From DQ towards DQG, one inequality at a time: chloramine (H₂NCl), (6e, 6o)

The model geometry is Cs, with these bond lengths in Å: N–Cl 1.75; each N–H 1.02. Angles: H1–N–H2 105°, H1–N–Cl 104°. H is the Coulomb Hamiltonian of 6 electrons in the 6 natural orbitals of a ¹A′ CASSCF/cc-pVDZ solution, with 10 inner orbitals (8 a′, 2 a″) kept full. This finite model is defined by its integrals in double precision, and its lower bounds say nothing about the continuum.

Orbitals (Cs labels; main atomic weights):
1 (a′): σ(N–H); N 2p 55%, H 1s 33%
2 (a″): σ(N–H); N 2p 60%, H 1s 38%
3 (a′): σ(N–Cl); Cl 3p 52%, N 2p 45%
4 (a′): σ*(N–Cl); Cl 3p 42%, N 2p 40%
5 (a′): σ*(N–H); H 1s 52%, N 2p 20%, non-valence 12%
6 (a″): σ*(N–H); H 1s 58%, N 2p 33%

The determinant Φ with occupations |222000⟩ lies at −515.0709 hartree. E is H's lowest singlet eigenvalue, in millihartree (mEh) from there, and −E will be called the correlation energy. Starting from the DQ lower bound, how much does each short violated inequality of type G buy?

Energy bounds are rounded outwards (lower ones down, upper ones up). The gaps and percentages that follow come from the printed numbers.

⟨H⟩ is linear in the one- and two-electron density matrices (the moments), so its minimum under conditions that every state obeys is a lower bound, here certified in interval arithmetic. The minimizing moments are called the optimum. With annihilators a, occupations n = a†a and their total N, ⟨B†B⟩ ≥ 0 for any linear combination B of monomials aa (D), a†a† (Q) or a†a (G). The moments are spin-invariant, and obey the sum rules ⟨X(N − 6)⟩ = ⟨XS_z⟩ = 0 for X = 1 or a†a.

Full CI (95 ¹A′ functions) gives a state Ψ with the leading weights |222000⟩ 0.958, |220200⟩ 0.016, |112011⟩ 0.0073, |202002⟩ 0.0046, |022020⟩ 0.0042, |211101⟩ 0.0034 and occupations 1.978, 1.977, 1.960, 0.040, 0.023, 0.022. Ψ proves E ≤ −81.30 and is numerically exact, so a lower bound's gap to that is its own slack. DQ gives E ≥ −380.0, a gap of 367% of the correlation energy, and DQG gives E ≥ −85.51 (5.2%, in 0.1 s). Each step below finds a few monomials that expose a violation in the last optimum, imposes the condition on all their combinations (a small block of its matrix), and minimizes again. Progress is given as a share of the way from DQ to DQG. Moments are uncertified, and those of the DQ optimum include the occupations 1.868, 1.868, 1.865, 0.135, 0.132, 0.132.

Step 1. The optimum violates G on orbitals 1, 2 [σ(N–H)] and 5, 6 [σ*(N–H)]. Take B₁ = a†₆↓a₂↓, B₂ = a†₅↑a₁↑ and B₃ = a†₂↑a₆↑.
rounded mean of | Ψ | DQ
B₁†B₁ = n₂↓(1−n₆↓) = n₂↓ − n₂↓n₆↓ | 0.987 | 0.934
B₂†B₂ = n₁↑(1−n₅↑) = n₁↑ − n₁↑n₅↑ | 0.987 | 0.934
B₃†B₃ = (1−n₂↑)n₆↑ = n₆↑ − n₂↑n₆↑ | 0.010 | 0.066
B₁†B₂ = a†₂↓a₆↓a†₅↑a₁↑ = −a†₂↓a†₅↑a₆↓a₁↑ | 0.004 | 0.000
B₁†B₃ = a†₂↓a₆↓a†₂↑a₆↑ = a†₂↑a†₂↓a₆↓a₆↑ | −0.069 | −0.263
B₂†B₃ = a†₁↑a₅↑a†₂↑a₆↑ = a†₁↑a†₂↑a₆↑a₅↑ | −0.020 | −0.246
For B = B₁ + B₂ + 3B₃, the last column gives ⟨B†B⟩ = 0.934 + 0.934 + 9×0.066 + 2×0.000 − 6×0.263 − 6×0.246 = −0.592, against 1.538 in Ψ. Then E ≥ −351.4, up by 28.6, and 9.7% of the way.

Step 2. The optimum violates G on orbitals 1, 2 [σ(N–H)], 3 [σ(N–Cl)], 4 [σ*(N–Cl)] and 5, 6 [σ*(N–H)]. Take B₁ = a†₅↓a₁↓, B₂ = a†₄↓a₃↓ and B₃ = a†₂↑a₆↑.
rounded mean of | Ψ | after step 1
B₁†B₁ = n₁↓(1−n₅↓) = n₁↓ − n₁↓n₅↓ | 0.987 | 0.938
B₂†B₂ = n₃↓(1−n₄↓) = n₃↓ − n₃↓n₄↓ | 0.979 | 0.937
B₃†B₃ = (1−n₂↑)n₆↑ = n₆↑ − n₂↑n₆↑ | 0.010 | 0.062
B₁†B₂ = a†₁↓a₅↓a†₄↓a₃↓ = −a†₁↓a†₄↓a₅↓a₃↓ | 0.008 | 0.000
B₁†B₃ = a†₁↓a₅↓a†₂↑a₆↑ = a†₁↓a†₂↑a₆↑a₅↓ | −0.050 | −0.257
B₂†B₃ = a†₃↓a₄↓a†₂↑a₆↑ = −a†₂↑a†₃↓a₆↑a₄↓ | −0.034 | −0.283
For B = B₁ + B₂ + 3B₃, the last column gives ⟨B†B⟩ = 0.938 + 0.937 + 9×0.062 + 2×0.000 − 6×0.257 − 6×0.283 = −0.807, against 1.568 in Ψ. Then E ≥ −321.5, up by 29.9, and 20% of the way.

Step 3. The optimum violates G on orbitals 1, 2 [σ(N–H)], 3 [σ(N–Cl)], 4 [σ*(N–Cl)] and 5, 6 [σ*(N–H)]. Take B₁ = a†₄↓a₃↓, B₂ = a†₂↓a₆↓ and B₃ = a†₁↑a₅↑.
rounded mean of | Ψ | after step 2
B₁†B₁ = n₃↓(1−n₄↓) = n₃↓ − n₃↓n₄↓ | 0.979 | 0.933
B₂†B₂ = (1−n₂↓)n₆↓ = n₆↓ − n₂↓n₆↓ | 0.010 | 0.068
B₃†B₃ = (1−n₁↑)n₅↑ = n₅↑ − n₁↑n₅↑ | 0.009 | 0.063
B₁†B₂ = a†₃↓a₄↓a†₂↓a₆↓ = −a†₂↓a†₃↓a₆↓a₄↓ | −0.022 | −0.229
B₁†B₃ = a†₃↓a₄↓a†₁↑a₅↑ = −a†₁↑a†₃↓a₅↑a₄↓ | −0.033 | −0.227
B₂†B₃ = a†₆↓a₂↓a†₁↑a₅↑ = −a†₁↑a†₆↓a₅↑a₂↓ | 0.004 | −0.034
For B = B₁ + 2B₂ + 2B₃, the last column gives ⟨B†B⟩ = 0.933 + 4×0.068 + 4×0.063 − 4×0.229 − 4×0.227 − 8×0.034 = −0.639, against 0.867 in Ψ. Then E ≥ −308.2, up by 13.3, and 24% of the way.

Step 4. The optimum violates G on orbitals 1, 2 [σ(N–H)], 3 [σ(N–Cl)], 4 [σ*(N–Cl)] and 5, 6 [σ*(N–H)]. Take B₁ = a†₅↓a₁↓, B₂ = a†₂↑a₆↑ and B₃ = a†₃↓a₄↓.
rounded mean of | Ψ | after step 3
B₁†B₁ = n₁↓(1−n₅↓) = n₁↓ − n₁↓n₅↓ | 0.987 | 0.943
B₂†B₂ = (1−n₂↑)n₆↑ = n₆↑ − n₂↑n₆↑ | 0.010 | 0.066
B₃†B₃ = (1−n₃↓)n₄↓ = n₄↓ − n₃↓n₄↓ | 0.019 | 0.058
B₁†B₂ = a†₁↓a₅↓a†₂↑a₆↑ = a†₁↓a†₂↑a₆↑a₅↓ | −0.050 | −0.191
B₁†B₃ = a†₁↓a₅↓a†₃↓a₄↓ = −a†₁↓a†₃↓a₅↓a₄↓ | −0.020 | −0.232
B₂†B₃ = a†₆↑a₂↑a†₃↓a₄↓ = −a†₃↓a†₆↑a₄↓a₂↑ | 0.006 | −0.051
For B = B₁ + 2B₂ + 2B₃, the last column gives ⟨B†B⟩ = 0.943 + 4×0.066 + 4×0.058 − 4×0.191 − 4×0.232 − 8×0.051 = −0.661, against 0.871 in Ψ. Then E ≥ −295.0, up by 13.2, and 29% of the way.

Step 5. The optimum violates G on orbitals 1 [σ(N–H)], 3 [σ(N–Cl)], 4 [σ*(N–Cl)] and 5 [σ*(N–H)]. Take B₁ = a†₄↑a₃↑, B₂ = a†₃↓a₄↓ and B₃ = a†₁↑a₅↑.
rounded mean of | Ψ | after step 4
B₁†B₁ = n₃↑(1−n₄↑) = n₃↑ − n₃↑n₄↑ | 0.979 | 0.942
B₂†B₂ = (1−n₃↓)n₄↓ = n₄↓ − n₃↓n₄↓ | 0.019 | 0.057
B₃†B₃ = (1−n₁↑)n₅↑ = n₅↑ − n₁↑n₅↑ | 0.009 | 0.045
B₁†B₂ = a†₃↑a₄↑a†₃↓a₄↓ = a†₃↑a†₃↓a₄↓a₄↑ | −0.125 | −0.256
B₁†B₃ = a†₃↑a₄↑a†₁↑a₅↑ = −a†₁↑a†₃↑a₅↑a₄↑ | −0.020 | −0.185
B₂†B₃ = a†₄↓a₃↓a†₁↑a₅↑ = −a†₁↑a†₄↓a₅↑a₃↓ | 0.006 | −0.008
For B = B₁ + 2B₂ + 2B₃, the last column gives ⟨B†B⟩ = 0.942 + 4×0.057 + 4×0.045 − 4×0.256 − 4×0.185 − 8×0.008 = −0.478, against 0.559 in Ψ. Then E ≥ −278.4, up by 16.6, and 35% of the way.

Step 6. The optimum violates G on orbitals 1, 2 [σ(N–H)] and 5, 6 [σ*(N–H)]. Take B₁ = a†₅↓a₁↓, B₂ = a†₆↑a₂↑ and B₃ = a†₁↑a₅↑.
rounded mean of | Ψ | after step 5
B₁†B₁ = n₁↓(1−n₅↓) = n₁↓ − n₁↓n₅↓ | 0.987 | 0.951
B₂†B₂ = n₂↑(1−n₆↑) = n₂↑ − n₂↑n₆↑ | 0.987 | 0.936
B₃†B₃ = (1−n₁↑)n₅↑ = n₅↑ − n₁↑n₅↑ | 0.009 | 0.048
B₁†B₂ = a†₁↓a₅↓a†₆↑a₂↑ = −a†₁↓a†₆↑a₅↓a₂↑ | 0.004 | −0.001
B₁†B₃ = a†₁↓a₅↓a†₁↑a₅↑ = a†₁↑a†₁↓a₅↓a₅↑ | −0.066 | −0.233
B₂†B₃ = a†₂↑a₆↑a†₁↑a₅↑ = a†₁↑a†₂↑a₆↑a₅↑ | −0.020 | −0.162
For B = B₁ + B₂ + 4B₃, the last column gives ⟨B†B⟩ = 0.951 + 0.936 + 16×0.048 − 2×0.001 − 8×0.233 − 8×0.162 = −0.507, against 1.438 in Ψ. Then E ≥ −271.6, up by 6.8, and 37% of the way.

Step 7. The optimum violates G on orbitals 2 [σ(N–H)], 3 [σ(N–Cl)], 4 [σ*(N–Cl)] and 6 [σ*(N–H)]. Take B₁ = a†₆↓a₂↓, B₂ = a†₂↑a₆↑ and B₃ = a†₃↑a₄↑.
rounded mean of | Ψ | after step 6
B₁†B₁ = n₂↓(1−n₆↓) = n₂↓ − n₂↓n₆↓ | 0.987 | 0.941
B₂†B₂ = (1−n₂↑)n₆↑ = n₆↑ − n₂↑n₆↑ | 0.010 | 0.059
B₃†B₃ = (1−n₃↑)n₄↑ = n₄↑ − n₃↑n₄↑ | 0.019 | 0.052
B₁†B₂ = a†₂↓a₆↓a†₂↑a₆↑ = a†₂↑a†₂↓a₆↓a₆↑ | −0.069 | −0.199
B₁†B₃ = a†₂↓a₆↓a†₃↑a₄↑ = −a†₂↓a†₃↑a₆↓a₄↑ | −0.034 | −0.177
B₂†B₃ = a†₆↑a₂↑a†₃↑a₄↑ = −a†₃↑a†₆↑a₄↑a₂↑ | 0.009 | −0.010
For B = B₁ + 2B₂ + 2B₃, the last column gives ⟨B†B⟩ = 0.941 + 4×0.059 + 4×0.052 − 4×0.199 − 4×0.177 − 8×0.010 = −0.199, against 0.763 in Ψ. Then E ≥ −268.3, up by 3.3, and 38% of the way.

Step 8. The optimum violates G on orbitals 1, 2 [σ(N–H)], 4 [σ*(N–Cl)] and 6 [σ*(N–H)]. Take B₁ = a†₆↑a₂↑, B₂ = a†₂↓a₆↓ and B₃ = a†₁↑a₄↑.
rounded mean of | Ψ | after step 7
B₁†B₁ = n₂↑(1−n₆↑) = n₂↑ − n₂↑n₆↑ | 0.987 | 0.946
B₂†B₂ = (1−n₂↓)n₆↓ = n₆↓ − n₂↓n₆↓ | 0.010 | 0.054
B₃†B₃ = (1−n₁↑)n₄↑ = n₄↑ − n₁↑n₄↑ | 0.001 | 0.038
B₁†B₂ = a†₂↑a₆↑a†₂↓a₆↓ = a†₂↑a†₂↓a₆↓a₆↑ | −0.069 | −0.179
B₁†B₃ = a†₂↑a₆↑a†₁↑a₄↑ = a†₁↑a†₂↑a₆↑a₄↑ | 0.002 | 0.171
B₂†B₃ = a†₆↓a₂↓a†₁↑a₄↑ = −a†₁↑a†₆↓a₄↑a₂↓ | −0.001 | 0.006
For B = B₁ + 2B₂ − 2B₃, the last column gives ⟨B†B⟩ = 0.946 + 4×0.054 + 4×0.038 − 4×0.179 − 4×0.171 − 8×0.006 = −0.134, against 0.755 in Ψ. Then E ≥ −266.7, up by 1.6, and 38% of the way.

Step 9. The optimum violates G on orbitals 1, 2 [σ(N–H)] and 3 [σ(N–Cl)]. Take B₁ = a†₂↑a₃↓ and B₂ = a†₁↑a₂↓.
rounded mean of | Ψ | after step 8
B₁†B₁ = (1−n₂↑)n₃↓ = n₃↓ − n₂↑n₃↓ | 0.010 | 0.009
B₂†B₂ = (1−n₁↑)n₂↓ = n₂↓ − n₁↑n₂↓ | 0.007 | 0.003
B₁†B₂ = a†₃↓a₂↑a†₁↑a₂↓ = −a†₁↑a†₃↓a₂↓a₂↑ | 0.000 | −0.012
In the last column the cross term's size exceeds the Cauchy–Schwarz limit √(0.009×0.003) = 0.005. For B = B₁ + B₂, ⟨B†B⟩ = 0.009 + 0.003 − 2×0.012 = −0.012, against 0.017 in Ψ. Then E ≥ −266.6, up by 0.1, and 39% of the way.

Step 10. The optimum violates G on orbitals 1 [σ(N–H)], 3 [σ(N–Cl)], 4 [σ*(N–Cl)] and 5 [σ*(N–H)]. Take B₁ = a†₅↓a₁↓, B₂ = a†₄↓a₃↓ and B₃ = a†₁↑a₅↑.
rounded mean of | Ψ | after step 9
B₁†B₁ = n₁↓(1−n₅↓) = n₁↓ − n₁↓n₅↓ | 0.987 | 0.951
B₂†B₂ = n₃↓(1−n₄↓) = n₃↓ − n₃↓n₄↓ | 0.979 | 0.946
B₃†B₃ = (1−n₁↑)n₅↑ = n₅↑ − n₁↑n₅↑ | 0.009 | 0.048
B₁†B₂ = a†₁↓a₅↓a†₄↓a₃↓ = −a†₁↓a†₄↓a₅↓a₃↓ | 0.008 | 0.000
B₁†B₃ = a†₁↓a₅↓a†₁↑a₅↑ = a†₁↑a†₁↓a₅↓a₅↑ | −0.066 | −0.164
B₂†B₃ = a†₃↓a₄↓a†₁↑a₅↑ = −a†₁↑a†₃↓a₅↑a₄↓ | −0.033 | −0.171
For B = B₁ + B₂ + 5B₃, the last column gives ⟨B†B⟩ = 0.951 + 0.946 + 25×0.048 + 2×0.000 − 10×0.164 − 10×0.171 = −0.253, against 1.217 in Ψ. Then E ≥ −265.1, up by 1.5, and 39% of the way.

Some later steps, taken in the same way:
step | type | the block's lowest eigenvalue | E ≥ | of the way | gap over −E
15 | G | −0.0049 | −263.4 | 40% | 224%
20 | G | −0.0035 | −262.7 | 40% | 223%
30 | G | −0.0027 | −260.9 | 40% | 221%
40 | G | −0.0017 | −260.1 | 41% | 220%

At step 10, withdrawing the block of step 1, 2, 3, 4, 5, 6, 7, 8, 9 or 10 would cost 3.4, 15.4, 18.6, 10.4, 17.8, 1.6, 3.4, 0.8, 0.2 or 1.5 mEh. After step 40, the whole matrix still has an eigenvalue of −0.53 in G.